Exactly solvable pieces for the SU(3) Heisenberg model on the square-kagome lattice with centred triangles, J = (1/2, 3/4, 1/3, 1)

SU(3) spins, each with three colours, sit on the infinite square-kagome lattice with centred triangles. Its 2D cell has ten sites (A1, A2, B1 to B4, C1 to C4), and B3(0,−1) is B3 shifted by (0,−1) cells. Each cell's 24 bonds form four symmetry classes:
class 1, J₁ = 1/2: A1–B1, A1–B2, A1–B3(0,−1), A1–B4(0,−1), A2–B1(1,0), A2–B2, A2–B3, A2–B4(1,0) (making a connected net)
class 2, J₂ = 3/4: B1–B2, B1–B4, B2–B3, B3–B4 (making squares)
class 3, J₃ = 1/3: A1–C1, A1–C2(0,−1), A2–C3(1,0), A2–C4 (spokes, making three-site paths)
class 4, J₄ = 1: B1–C1, B1–C3, B2–C1, B2–C4, B3–C2, B3–C4, B4–C2, B4–C3 (spokes, making octagons)
H = Σ J Pᵢⱼ counts each bond once, and Pᵢⱼ swaps two sites' colours. Bound the ground-state energy per site, e.

Decimal bounds are rounded outwards (lower ones down, upper ones up). Gaps and percentages come from the printed numbers.

Let pₖ be the mean of ⟨P⟩ over class k. The classes have 4/5, 2/5, 2/5 and 4/5 bonds per site, so e = (2/5)p₁ + (3/10)p₂ + (2/15)p₃ + (4/5)p₄. An operator inequality on a small piece, averaged over its symmetry copies, constrains p₁, p₂, p₃ and p₄ in any state. Minimizing e under such constraints gives a lower bound. A piece's sites are numbered as listed. The sum C of all swaps within a set equals Σ (column − row) over the boxes of its Young diagram, which has at most three rows, and subsets' diagrams combine by the Littlewood–Richardson rule. Diagrams are given by row lengths, in the order of the C terms.

Single bonds allow −1 ≤ p₁, p₂, p₃, p₄ ≤ 1, so e ≥ −49/30, with the optimum p = (−1, −1, −1, −1).

Stars.
(a) On the three-arm star {C1, A1, B1, B2}, P₁₂+P₁₃+P₁₄ = C(1…4) − C(2…4) has minimum −2, at [2,1,1] [2,1] (C = −2, 0), and next −1, at [3,1] [3] (C = 2, 3). Its bonds 1–2 (class 3) and 1–3, 1–4 (class 4) give p₃ + 2p₄ ≥ −2, which the last optimum's −3 violates.
(b) On the four-arm star {B1, A1, C1, C3, A2(−1,0)}, P₁₂+P₁₃+P₁₄+P₁₅ = C(1…5) − C(2…5) has minimum −2, at [2,2,1] [2,2] (C = −2, 0) and [3,1,1] [3,1] (C = 0, 2), and next −1, at [4,1] [4] (C = 5, 6). Its bonds 1–2, 1–5 (class 1) and 1–3, 1–4 (class 4) give 2p₁ + 2p₄ ≥ −2, which the last optimum's −4 violates.
(c) The four-arm star {B1, B2, B4, C1, C3} has the levels of (b). Its bonds 1–2, 1–3 (class 2) and 1–4, 1–5 (class 4) give 2p₂ + 2p₄ ≥ −2, which the last optimum's −4 violates.
(d) On the six-arm star {B1, A1, B2, B4, C1, C3, A2(−1,0)}, P₁₂+P₁₃+P₁₄+P₁₅+P₁₆+P₁₇ = C(1…7) − C(2…7) has minimum −2, at [3,3,1] [3,3] (C = 1, 3), [4,2,1] [4,2] (C = 3, 5) and [5,1,1] [5,1] (C = 7, 9), and next −1. Its bonds 1–2, 1–7 (class 1), 1–3, 1–4 (class 2) and 1–5, 1–6 (class 4) give 2p₁ + 2p₂ + 2p₄ ≥ −2, which the last optimum's −6 violates.
By (a), (b), (c) and (d), e = (2/15)(p₃ + 2p₄) + (7/60)(2p₁ + 2p₄) + (1/15)(2p₂ + 2p₄) + (1/12)(2p₁ + 2p₂ + 2p₄) ≥ −4/15 − 7/30 − 2/15 − 1/6 = −4/5, now at p = (0, 0, 0, −1).

Simplices gain nothing, as p = (0, 0, 0, −1) still satisfies all 4 inequalities kept for these pieces, which aren't listed here.

Complete multipartite pieces gain nothing, as p = (0, 0, 0, −1) still satisfies all 3 inequalities kept for these pieces, which aren't listed here.

Pieces with weighted inner bonds.
(e) On the triangle {C1, B1, B2}, 2(P₁₂+P₁₃) − P₂₃ = 2C(1…3) − 3C(2,3) has minimum −3, at [1³] [1,1] (C = −3, −1) and [2,1] [2] (C = 0, 1), and next 3, for example at [2,1] [1,1] (C = 0, −1). Its bonds 2–3 (class 2) and 1–2, 1–3 (class 4), counted with their weights, give −p₂ + 4p₄ ≥ −3, which the last optimum's −4 violates.
(f) On the 5-site piece {B1, C3, A1, B2, C1}, 3(P₁₂+P₁₃+P₁₄+P₁₅) + 2(P₃₄+P₃₅+P₄₅) = 3C(1…5) − 3C(2…5) + 2C(3…5) has minimum −6, at [2,2,1] [2,1,1] [1³] (C = −2, −2, −3), [2,2,1] [2,2] [2,1] (C = −2, 0, 0) and [3,1,1] [3,1] [2,1] (C = 0, 2, 0), and next 0. Its bonds 1–3, 3–4 (class 1), 1–4 (class 2), 3–5 (class 3) and 1–2, 1–5, 4–5 (class 4), counted with their weights, give 5p₁ + 3p₂ + 2p₃ + 8p₄ ≥ −6, which the last optimum's −8 violates.
(g) On the 7-site piece {B1, A1, B2, C1, B4, C3, A2(−1,0)}, 3(P₁₂+P₁₃+P₁₄+P₁₅+P₁₆+P₁₇) + P₂₃+P₂₄+P₃₄+P₅₆+P₅₇+P₆₇ = 3C(1…7) − 3C(2…7) + C(5…7) + C(2…4) has minimum −6, at [3,2,2] [3,2,1] [2,1] [1³] (C = −1, 0, 0, −3), [3,3,1] [3,3] [2,1] [2,1] (C = 1, 3, 0, 0) and [4,2,1] [4,2] [2,1] [2,1] (C = 3, 5, 0, 0), up to swapping like groups of sites, and next −3. Its four class-1, two class-2, two class-3 and four class-4 bonds, counted with their weights, give 8p₁ + 6p₂ + 2p₃ + 8p₄ ≥ −6, which the last optimum's −8 violates.
By (c), (e), (f) and (g), e = (1/25)(2p₂ + 2p₄) + (7/150)(−p₂ + 4p₄) + (2/45)(5p₁ + 3p₂ + 2p₃ + 8p₄) + (1/45)(8p₁ + 6p₂ + 2p₃ + 8p₄) ≥ −2/25 − 7/50 − 4/15 − 2/15 = −31/50, now at p = (1/5, −1/5, 0, −4/5).

Trial states give upper bounds.
A group of n sites, antisymmetrized in n colours, has P = −1 inside. Between groups of n and m sites with s colours in common, ⟨P⟩ = s/(nm).
Colour {A1, B1, C1} with 1,2,3, {A2} with 1, {B2, B3, C4} with 1,2,3 and {B4, C2, C3} with 1,2,3, and repeat in every cell. Then p₁ = (−1 + 7 × 1/3)/8 = 1/6, p₂ = (−1 + 3 × 1/3)/4 = 0, p₃ = (−1 + 3 × 1/3)/4 = 0 and p₄ = (5 × (−1) + 3 × 1/3)/8 = −1/2, so e ≤ −1/3 < −0.3333.
Random colours have e = 49/90, and the trial state gains 79/90 on that.

Each row keeps the pieces above it, except in the last column. Gaps run from the exact fractions above to the −1/3 of the trial state, relative to that gain.
pieces added | inequalities kept for these pieces (the strongest for each left side) | e ≥ | gap | e ≥ from these and single bonds
single bonds | 8 | −1.6334 | 148% | −1.6334
stars | 23 | −0.8000 | 53% | −0.8000
simplices | 4 | −0.8000 | 53% | −0.9667
complete multipartite pieces | 3 | −0.8000 | 53% | −1.0167
pieces with weighted inner bonds | 83 | −0.6200 | 33% | −0.6600
The last column also rests on:
  2p₁ + p₂ + p₃ + 2p₄ ≥ −2, from equal weights on the tetrahedron {A1, B1, B2, C1}
  p₁ + p₂ + p₃ + p₄ ≥ −2, from equal weights on the square {A1, B1, B2, C1} (opposite corners first)
  2p₁ + 2p₄ ≥ −2, from equal weights on the square {A1, C1, B1, B2} (opposite corners first)
  4p₂ ≥ −2, from equal weights on the square {B1, B3, B2, B4} (opposite corners first)
  −6p₁ + p₂ − 3p₃ + 2p₄ ≥ −6, from weights 1 (2–3, 2–4, 3–4) and −3 (1–2, 1–3, 1–4) on the tetrahedron {A1, B1, B2, C1}
  for simplices, e = (1/10)p₂ + (1/15)(−p₃) + (2/5)p₄ + (1/5)(2p₁ + p₂ + p₃ + 2p₄) ≥ −1/10 − 1/15 − 2/5 − 2/5 = −29/30
  for complete multipartite pieces, e = (2/5)p₄ + (2/15)(p₁ + p₂ + p₃ + p₄) + (2/15)(2p₁ + 2p₄) + (1/24)(4p₂) ≥ −2/5 − 4/15 − 4/15 − 1/12 = −61/60
  for pieces with weighted inner bonds, e = (1/50)(−p₂ + 4p₄) + (1/75)(−6p₁ + p₂ − 3p₃ + 2p₄) + (16/225)(5p₁ + 3p₂ + 2p₃ + 8p₄) + (7/450)(8p₁ + 6p₂ + 2p₃ + 8p₄) ≥ −3/50 − 2/25 − 32/75 − 7/75 = −33/50
Of the inequalities kept in all rows together, 101 aren't printed above, as no bound in the table needs them.

So −0.6200 ≤ e ≤ −0.3333. The trial state leaves slack 1 in (c), 1 in (e), 17/6 in (f) and 10/3 in (g). Multiplied by 1/25, 7/150, 2/45 and 1/45, that is 14%, 16%, 44% and 26% of the gap of 43/150. With e ≤ −1/3, single bonds and the lettered inequalities force −0.800 ≤ p₄ ≤ 0.000.

Varying J₁ alone also uses:
  4p₁ ≥ −2, from equal weights on the four-arm star {A1, B1, B2, B3(0,−1), B4(0,−1)}
  −2p₁ − p₂ + 3p₃ + 6p₄ ≥ −6, from weights 3 (1–2, 1–3, 1–4) and −1 (2–3, 2–4, 3–4) on the tetrahedron {C1, A1, B1, B2}
  12p₁ + 2p₂ + 6p₃ + 4p₄ ≥ −6, from weights 3 (1–2, 1–3, 1–4, 1–5, 1–6, 1–7) and 1 (2–3, 2–4, 3–4, 5–6, 5–7, 6–7) on the 7-site piece {A1, B1, B2, C1, B3(0,−1), B4(0,−1), C2(0,−1)}
The bound is then a broken line:
J₁ | optimal p | e ≥
0 to 5/12 | (29/95, −1/5, −5/19, −4/5) | −419/570 + (116/475)J₁
5/12 to 5/8 | (1/5, −1/5, 0, −4/5) | −7/10 + (4/25)J₁
5/8 to 17/16 | (−1/3, 1/3, 0, −2/3) | −13/30 − (4/15)J₁
17/16 to 2 | (−1/2, 1/4, 1/4, −1/2) | −7/24 − (2/5)J₁